The one-dimensional exponential model of He–H–H

Four electrons on a continuous line repel by w(r) = exp(−r/3), in atomic units. Fixed nuclei of charges 2, 1 and 1 at x = −3.25, 0.75 and 3.25 attract each with v(x) = −2 exp(−|x + 3.25|/3) − exp(−|x − 0.75|/3) − exp(−|x − 3.25|/3). E is the lowest singlet, and E′ the lowest triplet. Nuclear repulsion is not included.

Bounds, including those on v, orbital energies and Onsager's cost, are rounded outwards (lower ones down, upper ones up). Gaps and the percentage recovered come from the printed numbers.

Cutting the line at ±15 with Neumann conditions can only lower E, and v ≥ −0.048 outside. With one, two, three or four electrons out there, their repulsion dropped and the rest bounded as below, the energy is at least −4.217 − 0.048 = −4.265, −3.279 − 2 × 0.048 = −3.375, −1.884 − 3 × 0.048 = −2.028 or −4 × 0.048 = −0.192. So a lower bound for |x| < 15 holds on the whole line, up to −4.265.

At the nuclei, v(−3.25) = −2 − exp(−4/3) − exp(−13/6) = −2.378, v(0.75) = −2 exp(−4/3) − 1 − exp(−5/6) = −1.962 and v(3.25) = −2 exp(−13/6) − exp(−5/6) − 1 = −1.664. Inside the cuts, orbitals 1 to 6 have energies of at least −1.884, −1.657, −1.357, −1.108, −0.831, −0.600. Dropping w gives E ≥ −2 × 1.884 − 2 × 1.657 = −7.082.

Onsager: w is positive definite, so the four electrons with countercharges 1.5, 1 and 0.8 at −3.25, 0.75 and 3.25 have energy ≥ 0, self-terms included. In place of their repulsion, v becomes −0.5 exp(−|x + 3.25|/3) − 0.2 exp(−|x − 3.25|/3), at a cost of ½(4 + 1.5² + 1² + 0.8²)w(0) + 0.8w(2.5) + 1.5w(4) + 1.2w(6.5) ≤ 4.826. The new levels inside the cuts give E ≥ −2 × 0.325 − 2 × 0.172 − 4.826 = −5.820, recovering 55% of w's effect (about 2.31).

A preliminary trial state gives E ≤ −4.76. Bazley's inequality w ≥ P[P(w + c)⁻¹P]⁻¹P − c holds for any projection P and shift c > 0. If P keeps the orbital products with energy under the cutoff −4.76 + 6c, all others stay at or above −4.76, and a finite matrix gives the bound. Projected singly, the pairs in the orbitals (1,1,2,2), even or odd under exchange, would trade means for harmonic means:
pair | number | ⟨w⟩ | 1/⟨1/(w + 0.02)⟩ − 0.02
(1,1) even | 1 | 0.676 | 0.591
(1,2) odd | 3 | 0.394 − 0.074 ≈ 0.320 | 0.261
(1,2) even | 1 | 0.394 + 0.074 ≈ 0.468 | 0.332
(2,2) even | 1 | 0.580 | 0.418
First order is about −7.082 + 0.676 + 3 × 0.320 + 0.468 + 0.580 ≈ −4.398. The cutoff −4.64 keeps 152 singlets and gives −4.775. The best trial state's main configurations in the first eight orbitals have these uncertified weights.
orbitals | energy | in that matrix's lowest state | in the best trial state
(1,1,2,2) | −2 × 1.884 − 2 × 1.657 = −7.082 | 0.4505 | 0.4485
(1,1,2,3) | −2 × 1.884 − 1.657 − 1.357 = −6.782 | 0.2378 | 0.2369
(1,1,2,4) | −2 × 1.884 − 1.657 − 1.108 = −6.533 | 0.1395 | 0.1400
(1,2,2,3) | −1.884 − 2 × 1.657 − 1.357 = −6.555 | 0.0717 | 0.0695
(1,1,2,5) | −2 × 1.884 − 1.657 − 0.831 = −6.256 | 0.0184 | 0.0182
(1,1,2,6) | −2 × 1.884 − 1.657 − 0.600 = −6.025 | 0.0167 | 0.0171
(1,2,2,5) | −1.884 − 2 × 1.657 − 0.831 = −6.029 | 0.0145 | 0.0153
all others | – | 0.0509 | 0.0545

Rayleigh–Ritz with walls at ±15 gives upper bounds, and gaps are relative to w's effect, 2.31.
c | cutoff | Neumann states | lower | upper | gap | time
0.02 | −4.64 | 152 | −4.7742 | −4.7656 | 0.37% | 0.12 s
0.15 | −3.86 | 451 | −4.7705 | −4.7668 | 0.16% | 0.28 s
0.3 | −2.96 | 1255 | −4.7692 | −4.7671 | 0.091% | 1.3 s
With fewer states, Neumann cuts at ±5 give −4.931 inside but only −5.989 outside, and walls there give −4.537. Neumann cuts at ±9 give −4.771 inside and −4.567 outside, and walls there give −4.766. Altogether −4.7692 ≤ E ≤ −4.7671.

The same method encloses the other state.
state | bound without w (inside the cuts) | main orbitals and weight | lower | upper | minus E
lowest triplet | −6.782 | (1,1,2,3), 46% | −4.6312 | −4.6285 | [0.1359, 0.1407]

Moving the three nuclei gives:
spacings | nuclear repulsion | that plus E | E′ − E
3, 1.5 | w(1.5) + 2w(3) + 2w(4.5) = 1.7885 | [−3.5686, −3.5652] | [0.2457, 0.2524]
3.5, 2 | w(2) + 2w(3.5) + 2w(5.5) = 1.4560 | [−3.5860, −3.5829] | [0.1930, 0.1996]
4, 2.5 | w(2.5) + 2w(4) + 2w(6.5) = 1.19091 | [−3.5783, −3.5761] | [0.1359, 0.1407]
4.5, 3 | w(3) + 2w(4.5) + 2w(7.5) = 0.9783 | [−3.5638, −3.5601] | [0.0859, 0.0934]
5.5, 4 | w(4) + 2w(5.5) + 2w(9.5) = 0.6676 | [−3.5352, −3.5312] | [0.0242, 0.0340]
So along this path the total has a local minimum between (3, 1.5) and (4, 2.5).